Exactly solvable pieces for the spin-1 Heisenberg model on the triangle-decorated hexagonal close-packed lattice, J = (1/2, −2/3, 3/4, 1)

Spins 1 sit on the infinite hexagonal close-packed lattice with an extra site joined to both ends of every bond. Its 3D cell has 14 sites (A1, A2, B1 to B6, C1 to C6), and A1(1,0,0) is A1 shifted by (1,0,0) cells. Each cell's 36 bonds form four symmetry classes:
class 1, J₁ = 1/2: A1–A1(1,0,0), A1–A1(0,1,0), A1–A1(1,1,0), A2–A2(1,0,0), A2–A2(0,1,0), A2–A2(1,1,0) (original bonds, making sheets)
class 2, J₂ = −2/3: A1–B1, A1–B1(1,1,0), A1–B5, A1–B5(1,0,0), A1–B6, A1–B6(0,−1,0), A2–B2, A2–B2(0,−1,0), A2–B3, A2–B3(−1,0,0), A2–B4, A2–B4(−1,−1,0) (making sheets)
class 3, J₃ = 3/4: A1–A2, A1–A2(−1,0,0), A1–A2(0,1,0), A1–A2(0,0,−1), A1–A2(−1,0,−1), A1–A2(0,1,−1) (original bonds, making a connected net)
class 4, J₄ = 1: A1–C1(−1,0,−1), A1–C2, A1–C3(0,1,−1), A1–C4(0,0,−1), A1–C5(−1,0,0), A1–C6, A2–C1, A2–C2(0,−1,0), A2–C3, A2–C4, A2–C5, A2–C6 (making a connected net)
H = Σ J Sᵢ·Sⱼ counts each bond once, with ħ = 1. Bound the ground-state energy per site, e.

Decimal bounds are rounded outwards (lower ones down, upper ones up). Gaps and percentages come from the printed numbers.

Let cₖ be the mean of ⟨S·S⟩ over class k. The classes have 3/7, 6/7, 3/7 and 6/7 bonds per site, so e = (3/14)c₁ − (4/7)c₂ + (9/28)c₃ + (6/7)c₄. An operator inequality on a small piece, averaged over its symmetry copies, constrains c₁, c₂, c₃ and c₄ in any state. Minimizing e under such constraints gives a lower bound. A piece's sites are numbered as listed, and a sum of spins shares its letter with its quantum number.

Single bonds allow −2 ≤ c₁, c₂, c₃, c₄ ≤ 1, so e ≥ −47/14, with the optimum c = (−2, 1, −2, −2).

Stars.
(a) On the six-arm star {A1, C2, C6, C4(0,0,−1), C5(−1,0,0), C1(−1,0,−1), C3(0,1,−1)}, K = S₂+…+S₇ and T = S₁+K give S₁·K = (1/2)T(T+1) − (1/2)K(K+1) − 1, with minimum −7 at (K, T) = (6, 5) (next −6 at (5, 4), then −5 at (4, 3)). Its six bonds of class 4 give 6c₄ ≥ −7, which the last optimum's −12 violates.
(b) On the twelve-arm star {A1, A2, C2, C6, A2(−1,0,0), A2(0,1,0), A2(0,0,−1), C4(0,0,−1), C5(−1,0,0), A2(−1,0,−1), A2(0,1,−1), C1(−1,0,−1), C3(0,1,−1)}, K = S₂+…+S₁₃ and T = S₁+K give S₁·K = (1/2)T(T+1) − (1/2)K(K+1) − 1, with minimum −13 at (K, T) = (12, 11) (next −12 at (11, 10), then −11 at (10, 9)). Its six class-3 and six class-4 bonds give 6c₃ + 6c₄ ≥ −13, which the last optimum's −24 violates.
(c) The twelve-arm star {A1, C2, C6, A1(1,0,0), A1(−1,0,0), A1(0,1,0), A1(0,−1,0), C4(0,0,−1), C5(−1,0,0), A1(1,1,0), A1(−1,−1,0), C1(−1,0,−1), C3(0,1,−1)} has the levels of (b). Its six class-1 and six class-4 bonds give 6c₁ + 6c₄ ≥ −13, which the last optimum's −24 violates.
By c₂ ≤ 1, (a), (b) and (c), e = (4/7)(−c₂) + (3/56)(6c₄) + (3/56)(6c₃ + 6c₄) + (1/28)(6c₁ + 6c₄) ≥ −4/7 − 3/8 − 39/56 − 13/28 = −59/28, now at c = (−1, 1, −1, −7/6).

Simplices.
(d) On the triangle {A1, A2, C6}, T = S₁+S₂+S₃ gives S₁·S₂ + S₁·S₃ + S₂·S₃ = (1/2)T(T+1) − 3, with minimum −3 at T = 0 (next −2 at 1, then 0 at 2). Its bonds 1–2 (class 3) and 1–3, 2–3 (class 4) give c₃ + 2c₄ ≥ −3, which the last optimum's −10/3 violates.
(e) On the tetrahedron {A1, A2, A2(−1,0,0), A2(0,1,0)}, T = S₁+S₂+S₃+S₄ gives S₁·S₂ + S₁·S₃ + S₁·S₄ + S₂·S₃ + S₂·S₄ + S₃·S₄ = (1/2)T(T+1) − 4, with minimum −4 at T = 0 (next −3 at 1, then −1 at 2). Its bonds 2–3, 2–4, 3–4 (class 1) and 1–2, 1–3, 1–4 (class 3) give 3c₁ + 3c₃ ≥ −4, which the last optimum's −6 violates.
By c₂ ≤ 1, (a), (d) and (e), e = (4/7)(−c₂) + (3/28)(6c₄) + (3/28)(c₃ + 2c₄) + (1/14)(3c₁ + 3c₃) ≥ −4/7 − 3/4 − 9/28 − 2/7 = −27/14, now at c = (−2/3, 1, −2/3, −7/6).

Complete multipartite pieces gain nothing, as c = (−2/3, 1, −2/3, −7/6) still satisfies all 17 inequalities kept for these pieces, which aren't listed here.

Pieces with weighted inner bonds.
(f) On the triangle {B1, A1, A1(−1,−1,0)}, K = S₂+S₃ and T = S₁+K give −2S₁·K + S₂·S₃ = −T(T+1) + (3/2)K(K+1), with minimum −3 at (K, T) = (1, 2) and (2, 3) (next −2 at (0, 1), then 1 at (1, 1)). Its bonds 2–3 (class 1) and 1–2, 1–3 (class 2), counted with their weights, give c₁ − 4c₂ ≥ −3, which the last optimum's −14/3 violates.
(g) On the triangle {C1, A2, A1(1,0,1)}, K = S₂+S₃ and T = S₁+K give 2S₁·K + S₂·S₃ = T(T+1) − (1/2)K(K+1) − 4, with minimum −5 at (K, T) = (1, 0) and (2, 1) (next −3 at (1, 1), then −2 at (0, 1)). Its bonds 2–3 (class 3) and 1–2, 1–3 (class 4), counted with their weights, give c₃ + 4c₄ ≥ −5, which the last optimum's −16/3 violates.
(h) On the 7-site piece {A1, A2, A2(−1,0,0), A2(0,1,0), A2(0,0,−1), A2(−1,0,−1), A2(0,1,−1)}, K = S₂+S₃+S₄, L = S₅+S₆+S₇, M = K+L and T = S₁+M give 2S₁·M + S₅·S₆ + S₅·S₇ + S₆·S₇ + S₂·S₃ + S₂·S₄ + S₃·S₄ = T(T+1) − M(M+1) + (1/2)L(L+1) + (1/2)K(K+1) − 8, with minimum −10 at (K, L, M, T) = (1, 1, 2, 1), (1, 2, 3, 2) and (2, 2, 4, 3) (next −9), up to swapping like groups of sites. Its six class-1 and six class-3 bonds, counted with their weights, give 6c₁ + 12c₃ ≥ −10, which the last optimum's −12 violates.
(i) On the 7-site piece {A1, A2, C6, A1(1,0,0), A1(0,−1,0), A2(−1,0,0), A2(0,1,0)}, K = S₁+S₂, L = S₄+S₅, M = S₆+S₇, N = S₃+L+M and T = K+N give 2K·N + S₆·S₇ + S₄·S₅ + 6S₁·S₂ = T(T+1) − N(N+1) + (1/2)M(M+1) + (1/2)L(L+1) + 2K(K+1) − 16, with minimum −16 at (K, L, M, N, T) = (0, 0, 0, 1, 1), (1, 1, 1, 3, 2), (1, 1, 2, 4, 3), (1, 2, 2, 5, 4) and (2, 2, 2, 5, 3) (next −15), up to swapping like groups of sites. Its six class-1, five class-3 and two class-4 bonds, counted with their weights, give 10c₁ + 14c₃ + 4c₄ ≥ −16, which the last optimum's −62/3 violates.
By (f), (g), (h) and (i), e = (1/7)(c₁ − 4c₂) + (41/196)(c₃ + 4c₄) + (1/294)(6c₁ + 12c₃) + (1/196)(10c₁ + 14c₃ + 4c₄) ≥ −3/7 − 205/196 − 5/147 − 4/49 = −935/588, now at c = (−1/21, 31/42, −17/21, −22/21).

Trial states give upper bounds.
Point the spins in a plane, with A1 at 0°, A2 at 120°, B1 at 60°, B2 at 120°, B3 at 60°, B4 at 60°, B5 at 60°, B6 at 0°, C1 at 0°, C2 at 240°, C3 at 240°, C4 at 240°, C5 at 0°, C6 at 240°, and turn them by 240°, 0° and 0° per cell along the three axes. Then c₁ = (1/3)cos 0° + (2/3)cos 120°, c₂ = (1/3)cos 0° + (2/3)cos 60°, c₃ = cos 120° and c₄ = cos 120°, so e ≤ −163/168 < −0.9702.
Put C1, C2, C3, C4, C5 and C6 down and A1, A2, B1, B2, B3, B4, B5 and B6 up in every cell. Then 0 of 6, 0 of 12, 0 of 6 and 12 of 12 bonds are antiparallel, so c = (1, 1, 1, −1) and e ≤ −25/28 < −0.8928.
On each antiparallel bond, with i up and j down, now apply exp(−2iθ SˣᵢSʸⱼ), and write s = sin θ, u = cos θ. These gates commute, and a partner of spin S shortens a site's mean spin by u^(2S). Summing 2S over a site's partners gives m = 12 (A1, A2), 0 (B1, B2, B3, B4, B5, B6) and 4 (C1, C2, C3, C4, C5, C6). With g = uᵐ⁻¹, a gated bond's ⟨S·S⟩ is multiplied by gᵢgⱼ + s(gᵢ + gⱼ), and any other's by u^(2S) for each partner that its ends don't share:
  c₁ = u²⁴
  c₂ = u¹²
  c₃ = u²⁰
  c₄ = −u¹⁴ − su³ − su¹¹
At s = 0.17, c ≈ (0.7033, 0.8387, 0.7458, −1.1218) and e ≤ −1.0503.

Each row keeps the pieces above it, except in the last column. Gaps run from the exact fractions above to the −1.0503 of the gated state, relative to its magnitude.
pieces added | inequalities kept for these pieces (the strongest for each left side) | e ≥ | gap | e ≥ from these and single bonds
single bonds | 8 | −3.3572 | 220% | −3.3572
stars | 15 | −2.1072 | 101% | −2.1072
simplices | 5 | −1.9286 | 84% | −2.1786
complete multipartite pieces | 17 | −1.9286 | 84% | −2.8572
pieces with weighted inner bonds | 238 | −1.5902 | 51% | −1.5902
The last column also rests on:
  3c₁ ≥ −3, from equal weights on the triangle {A1, A1(1,0,0), A1(1,1,0)}
  c₁ + c₃ + 2c₄ ≥ −6, from equal weights on the square {A1, A2, C6, A1(1,0,0)} (opposite corners first)
  6c₃ ≥ −8, from equal weights on the complete bipartite graph of 2 + 3 sites {A1, A1(0,0,1), A2, A2(−1,0,0), A2(0,1,0)}
  for simplices, e = (4/7)(−c₂) + (3/14)c₄ + (9/28)(c₃ + 2c₄) + (1/14)(3c₁) ≥ −4/7 − 3/7 − 27/28 − 3/14 = −61/28
  for complete multipartite pieces, e = (4/7)(−c₂) + (3/7)c₄ + (3/14)(c₁ + c₃ + 2c₄) + (1/56)(6c₃) ≥ −4/7 − 6/7 − 9/7 − 1/7 = −20/7
Of the inequalities kept in all rows together, 263 aren't printed above, as no bound in the table needs them.

So −1.5902 ≤ e ≤ −1.0503. The gated state leaves slack 0.3485 in (f), 1.2586 in (g), 23.1694 in (h) and 28.9870 in (i). Multiplied by 1/7, 41/196, 1/294 and 1/196, that is 9%, 49%, 15% and 27% of the gap of 0.5399. With e ≤ −1.0503, single bonds and the lettered inequalities force c₁ ≥ −1.503; c₂ ≥ −0.350; c₃ ≥ −1.334; −1.167 ≤ c₄ ≤ −0.308.

Varying J₁ alone also uses:
  6c₁ + 6c₃ + 2c₄ ≥ −8, from weights 2 (1–2) and 1 (1–3, 1–4, 1–5, 1–6, 1–7, 2–3, 2–4, 2–5, 2–6, 2–7, 4–5, 6–7) on the 7-site piece {A1, A2, C6, A1(1,0,0), A1(0,−1,0), A2(−1,0,0), A2(0,1,0)}
  15c₁ ≥ −11, from weights 2 (1–2, 1–3, 1–4, 1–5, 1–6, 1–7) and 1 (2–3, 4–5, 6–7) on the three-triangle windmill {A1, A1(1,0,0), A1(0,−1,0), A1(−1,0,0), A1(−1,−1,0), A1(0,1,0), A1(1,1,0)}
  6c₁ + 18c₃ ≥ −15, from weights 3 (1–2, 1–3, 1–4, 1–5, 1–6, 1–7) and 1 (2–3, 2–4, 3–4, 5–6, 5–7, 6–7) on the 7-site piece {A1, A2, A2(−1,0,0), A2(0,1,0), A2(0,0,−1), A2(−1,0,−1), A2(0,1,−1)}
The bound is then a broken line:
J₁ | optimal c | e ≥
0 to 1/3 | (1, 1, −1, −1) | −7/4 + (3/7)J₁
1/3 to 5/12 | (1/2, 7/8, −1, −1) | −47/28 + (3/14)J₁
5/12 to 11/24 | (0, 3/4, −5/6, −25/24) | −89/56
11/24 to 41/78 | (−1/21, 31/42, −17/21, −22/21) | −929/588 − (1/49)J₁
41/78 to 20/33 | (−11/23, 29/46, −11/23, −26/23) | −955/644 − (33/161)J₁
20/33 to 13/12 | (−11/18, 43/72, −1/3, −7/6) | −365/252 − (11/42)J₁
13/12 to 2 | (−11/15, 17/30, −19/90, −7/6) | −167/120 − (11/35)J₁